A ladder of bounds on the lowest ¹A₁′, ³A₂″ and ³E′ levels of LiH₅⁶⁺ (centred trigonal bipyramid, R = 1.5 bohr)

Two electrons move in the continuum around fixed nuclei: H(1) and H(2) are the poles of a trigonal bipyramid and H(3), H(4) and H(5) its equator, all at a distance R from Li at its centre, where R = 1.5. In atomic units Ĥ = h₁ + h₂ + 1/r₁₂, with h = −∇²/2 − 3/r_Li − 1/r_H(1) − 1/r_H(2) − 1/r_H(3) − 1/r_H(4) − 1/r_H(5). Energies omit the nuclear repulsion, 5·3/1.5 + 6·1/2.1213 + 3·1/2.5981 + 1/3 ≈ 14.316. The point group is D3h, with Li at (0, 0, 0), H(1) at (0, 0, 1.50) and H(3) at (1.50, 0, 0) and the others placed by symmetry. In each of the sectors ¹A₁′ (totally symmetric), ³A₂″ (transforming like z) and ³E′ (transforming like x), the levels are E₀ ≤ E₁ ≤ …, with each multiplet counted once. Enclose E₀.

Bounds are rounded outwards (lower ones and ρ down, upper ones up). Percentage gaps come from the printed numbers.

The simplest bound unites the centres. With the hydrogen-like g_A = −∇²/2 − 8/r_A, h = (3/8)g_Li + (1/8)g_H(1) + (1/8)g_H(2) + (1/8)g_H(3) + (1/8)g_H(4) + (1/8)g_H(5), so dropping the repulsion and filling each g's shells gives at least −64 for singlets (1s²) and −40 for triplets (1s 2s). The states of h below −1.61 are counted by the eigenvalues above 1 of its Birman–Schwinger kernel. Expanding that in 1710 Sturmians, with a bound on the rest, shows that eigenvalue number 27 is at most 0.975, so there are only 26: 6×a₁′ + 3×a₂″ + 5×e′ + 3×e″ + a₂′. Gaussian orbitals |i⟩ approximate those, and a₂″ + 2×e′ + 3×a₁′ + e″ more, marked °, allow for correlation. Bounds on their residuals prove h ≥ Σ eᵢ|i⟩⟨i| − 1.61(1 − P), where P projects on all 36. These are the main ones used below, with their radius about the centre of charge, their mean inverse distance from each kind of centre (which shows where they sit) and their e:

orbital | √⟨r²⟩ | ⟨1/r_Li⟩ | ⟨1/r_H(1)⟩ | ⟨1/r_H(3)⟩ | e
1a₁′ | 0.576 | 3.00 | 0.67 | 0.67 | −7.838
1a₂″ | 1.37 | 0.92 | 0.87 | 0.55 | −4.328
1e′ | 1.37 | 0.92 | 0.55 | 0.74 | −4.234
2a₁′ | 1.58 | 1.07 | 0.67 | 0.63 | −4.066
3a₁′ | 1.8 | 0.65 | 0.81 | 0.61 | −3.281
2e′ | 1.8 | 0.66 | 0.47 | 0.65 | −2.892
2a₂″ | 2.4 | 0.66 | 0.59 | 0.42 | −2.455
3e′ | 2.5 | 0.60 | 0.41 | 0.47 | −2.375
4a₁′ | 2.8 | 0.61 | 0.41 | 0.40 | −2.225
3a₂″ | 2.4 | 0.48 | 0.60 | 0.44 | −2.086
4e′ | 2.5 | 0.46 | 0.48 | 0.44 | −1.951
4a₂″° | 1.9 | 1.17 | 0.91 | 0.50 | −1.366

¹A₁′ has 9·10/2 (a₁′⊗a₁′) + 4·5/2 (a₂″⊗a₂″) + 7·8/2 (e′⊗e′) + 4·5/2 (e″⊗e″) + 1·2/2 (a₂′⊗a₂′) = 94 configurations. ³A₂″ has 9·4 (a₁′⊗a₂″) + 7·4 (e′⊗e″) = 64 configurations. ³E′ has 9·7 (a₁′⊗e′) + 4·4 (a₂″⊗e″) + 7·6/2 (e′⊗e′) + 7·1 (e′⊗a₂′) + 4·3/2 (e″⊗e″) = 113 configurations. Without repulsion a configuration has its bare energy, the sum of its e. A state with an electron outside P is only known to lie above −7.838 − 1.61 = −9.448, a ceiling on every bound from these orbitals. Bazley's projection restores part of the repulsion: by Cauchy–Schwarz, 1/r₁₂ is at least the operator that is (Q r₁₂ Q)⁻¹ on a set Q of configurations and 0 elsewhere, so that replacement lowers every level.

Alone in Q, a configuration is lifted by 1/⟨r₁₂⟩, which is less than its true ⟨1/r₁₂⟩, while the others stay at their bare energies. The lowest few are:

sector | configuration | bare | ⟨r₁₂⟩ | bare + 1/⟨r₁₂⟩ | ⟨1/r₁₂⟩
¹A₁′ | (1a₁′)² | −7.838 − 7.838 = −15.676 | 0.7275 | −14.30 | 1.88
¹A₁′ | 1a₁′ 2a₁′ | −7.838 − 4.066 = −11.904 | 1.545 | −11.26 | 0.955
¹A₁′ | 1a₁′ 3a₁′ | −7.838 − 3.281 = −11.119 | 1.763 | −10.55 | 0.655
¹A₁′ | 1a₁′ 4a₁′ | −7.838 − 2.225 = −10.063 | 2.706 | −9.69 | 0.544
³A₂″ | 1a₁′ 1a₂″ | −7.838 − 4.328 = −12.166 | 1.450 | −11.48 | 0.804
³A₂″ | 1a₁′ 2a₂″ | −7.838 − 2.455 = −10.293 | 2.243 | −9.85 | 0.580
³A₂″ | 1a₁′ 3a₂″ | −7.838 − 2.086 = −9.924 | 2.358 | −9.50 | 0.479
³A₂″ | 1a₁′ 4a₂″° | −7.838 − 1.366 = −9.204 | 1.712 | −8.62 | 0.871
³E′ | 1a₁′ 1e′ | −7.838 − 4.234 = −12.072 | 1.449 | −11.38 | 0.805
³E′ | 1a₁′ 2e′ | −7.838 − 2.892 = −10.730 | 1.826 | −10.18 | 0.633
³E′ | 1a₁′ 3e′ | −7.838 − 2.375 = −10.213 | 2.374 | −9.79 | 0.538
³E′ | 1a₁′ 4e′ | −7.838 − 1.951 = −9.789 | 2.473 | −9.38 | 0.455

With Q made of all configurations of the lowest orbitals (54 s in all), each sector's first two levels are bounded as follows:

orbitals | size of Q in ¹A₁′ | E₀ ≥ | E₁ ≥ | size of Q in ³A₂″ | E₀ ≥ | E₁ ≥ | size of Q in ³E′ | E₀ ≥ | E₁ ≥
1 | 1 | −14.302 | −11.904 | 0 | −12.166 | −10.293 | 0 | −12.072 | −10.730
2 | 2 | −14.298 | −11.904 | 1 | −11.477 | −10.293 | 0 | −12.072 | −10.730
4 | 3 | −14.289 | −11.904 | 1 | −11.477 | −10.293 | 1 | −11.382 | −10.730
5 | 5 | −14.226 | −11.182 | 2 | −11.467 | −10.293 | 2 | −11.373 | −10.730
8 | 10 | −14.225 | −11.182 | 3 | −11.465 | −10.293 | 7 | −11.368 | −10.213
13 | 16 | −14.216 | −11.180 | 9 | −11.436 | −9.924 | 14 | −11.343 | −10.176
18 | 32 | −14.199 | −11.145 | 19 | −11.435 | −9.817 | 29 | −11.342 | −10.174
26 | 49 | −14.198 | −11.144 | 33 | −11.434 | −9.815 | 57 | −11.341 | −10.157
30 | 66 | −14.130 | −11.096 | 46 | −11.418 | −9.783 | 78 | −11.320 | −10.154
36 | 94 | −14.090 | −11.065 | 64 | −11.414 | −9.779 | 113 | −11.315 | −10.137

For a normalized ψ of K symmetrized correlated Gaussians, λ = ⟨Ĥ⟩ is an upper bound and r = (Ĥ − λ)ψ is the residual. If λ < ρ ≤ E₁, then (Ĥ − E₀)(Ĥ − ρ) ≥ 0, which gives Temple's E₀ ≥ λ − ‖r‖²/(ρ − λ). Even with half its kinetic energy, h is certified to stay above −14.1. So with T the electrons' kinetic energy and any s > 0, Ĥ + c ≥ (T + s)/2 for c = 28.2 + s/2. Dividing the product by Ĥ + c discounts the residual's short wavelengths, and gives the weighted bound E₀ ≥ λ − μ(ρ + c)/(ρ − λ) for a certified μ ≥ 2⟨r|(T + s)⁻¹|r⟩. Both norms are rounded up far enough to cover the rounding of λ.

¹A₁′ has ρ = −11.065, s = 5 and c = 30.7:

K | λ | ‖r‖² | μ | Temple's bound | weighted bound | seconds
2 | −13.750 | 36.1 | 0.397 | −27.2 | −16.654 | 0.1
4 | −13.892 | 22.9 | 0.112 | −22.00 | −14.670 | 0.3
8 | −13.931 | 13.0 | 0.0272 | −18.47 | −14.118 | 0.9
16 | −13.9415 | 6.08 | 0.00549 | −16.06 | −13.9790 | 2.1
32 | −13.94350 | 2.67 | 0.000614 | −14.872 | −13.94769 | 7.8
64 | −13.943728 | 0.763 | 4.80×10⁻⁵ | −14.209 | −13.944056 | 29
128 | −13.9437443 | 0.392 | 4.29×10⁻⁶ | −14.080 | −13.9437736 | 110

In the last row ρ − λ = 2.8787443, so the weighted bound subtracts 4.29×10⁻⁶·19.635/2.8787443 ≤ 0.0000293.

³A₂″ has ρ = −9.779, s = 10 and c = 33.2:

K | λ | ‖r‖² | μ | Temple's bound | weighted bound | seconds
2 | −11.208 | 22.8 | 0.287 | −27.2 | −15.912 | 0.1
4 | −11.328 | 16.1 | 0.0871 | −21.8 | −12.645 | 0.3
8 | −11.375 | 7.69 | 0.0232 | −16.20 | −11.716 | 0.8
16 | −11.3883 | 3.66 | 0.00510 | −13.67 | −11.4626 | 2.2
32 | −11.3906 | 2.43 | 0.000786 | −12.90 | −11.4021 | 7.8
64 | −11.39093 | 0.751 | 7.85×10⁻⁵ | −11.857 | −11.39208 | 28
128 | −11.390963 | 0.334 | 1.30×10⁻⁵ | −11.599 | −11.391152 | 110

In the last row ρ − λ = 1.611963, so the weighted bound subtracts 1.30×10⁻⁵·23.421/1.611963 ≤ 0.000189.

³E′ has ρ = −10.137, s = 10 and c = 33.2:

K | λ | ‖r‖² | μ | Temple's bound | weighted bound | seconds
2 | −11.103 | 22.8 | 0.288 | −34.8 | −17.979 | 0.2
4 | −11.228 | 16.0 | 0.0902 | −25.9 | −13.135 | 0.4
8 | −11.279 | 6.64 | 0.0284 | −17.10 | −11.853 | 1
16 | −11.293 | 4.68 | 0.00590 | −15.35 | −11.411 | 3.0
32 | −11.2961 | 2.19 | 0.00102 | −13.19 | −11.3164 | 9.9
64 | −11.29662 | 1.03 | 0.000146 | −12.185 | −11.29953 | 31
128 | −11.296672 | 0.400 | 2.24×10⁻⁵ | −11.642 | −11.297118 | 110

In the last row ρ − λ = 1.159672, so the weighted bound subtracts 2.24×10⁻⁵·23.063/1.159672 ≤ 0.000446.

Here are the lower bounds together. In brackets is each one's gap to the best upper bound, relative to the ionization energy (the ion's ground energy, from a separate trial function, less this level's upper bound: −7.834 + 13.943 = 6.109 for ¹A₁′, −7.834 + 11.390 = 3.556 for ³A₂″, −7.834 + 11.296 = 3.462 for ³E′).

method | ¹A₁′ | ³A₂″ | ³E′
united centres | −64 (819%) | −40 (805%) | −40 (829%)
bare | −15.676 (28%) | −12.166 (22%) | −12.072 (22%)
Bazley, one configuration | −14.302 (5.9%) | −11.477 (2.4%) | −11.382 (2.5%)
Bazley, 36 orbitals | −14.090 (2.4%) | −11.414 (0.65%) | −11.315 (0.53%)
Temple | −14.080 (2.2%) | −11.599 (5.9%) | −11.642 (10%)
weighted | −13.9437736 (0.00048%) | −11.391152 (0.0053%) | −11.297118 (0.013%)
E₀ ∈ | [−13.9437736, −13.9437443] | [−11.391152, −11.390963] | [−11.297118, −11.296672]

³A₂″ − ¹A₁′ is in [2.5525923, 2.5528106], and the first row whose bound on ³A₂″ proves that order is "bare". ³E′ − ¹A₁′ is in [2.6466263, 2.6471016], and the first row whose bound on ³E′ proves that order is "bare". Adding at least 14.316 for the centres puts ¹A₁′ above 0.372, at least 7.594 above separated ground-state Li⁺ + H⁺ + H⁺ + H⁺ + H⁺ + H⁺ (at most −(3 − 5/16)² ≤ −7.222, by a screened 1s² trial function). Adding at least 14.316 for the centres puts ³A₂″ above 2.924, at least 7.924 above separated ground-state Li²⁺ + H + H⁺ + H⁺ + H⁺ + H⁺ (−9/2 − 1/2 = −5). The lowest triplet is ³A₂″, as the same methods give ³E′ ≥ −11.297118, ³A₁′ ≥ −11.224, ³E″ ≥ −10.031 and at least −9.448 in every other sector. The last trial functions have these means, which are not bounds (Σ runs over the electrons, and equivalent centres are averaged):

state | kinetic energy | r₁₂ | 1/r₁₂ | Σ1/r_Li | Σ1/r_H(1) | Σ1/r_H(3)
¹A₁′ | 7.331 | 0.854 | 1.576 | 5.391 | 1.337 | 1.335
³A₂″ | 5.901 | 1.57 | 0.737 | 3.781 | 1.543 | 1.200
³E′ | 5.912 | 1.57 | 0.736 | 3.780 | 1.201 | 1.401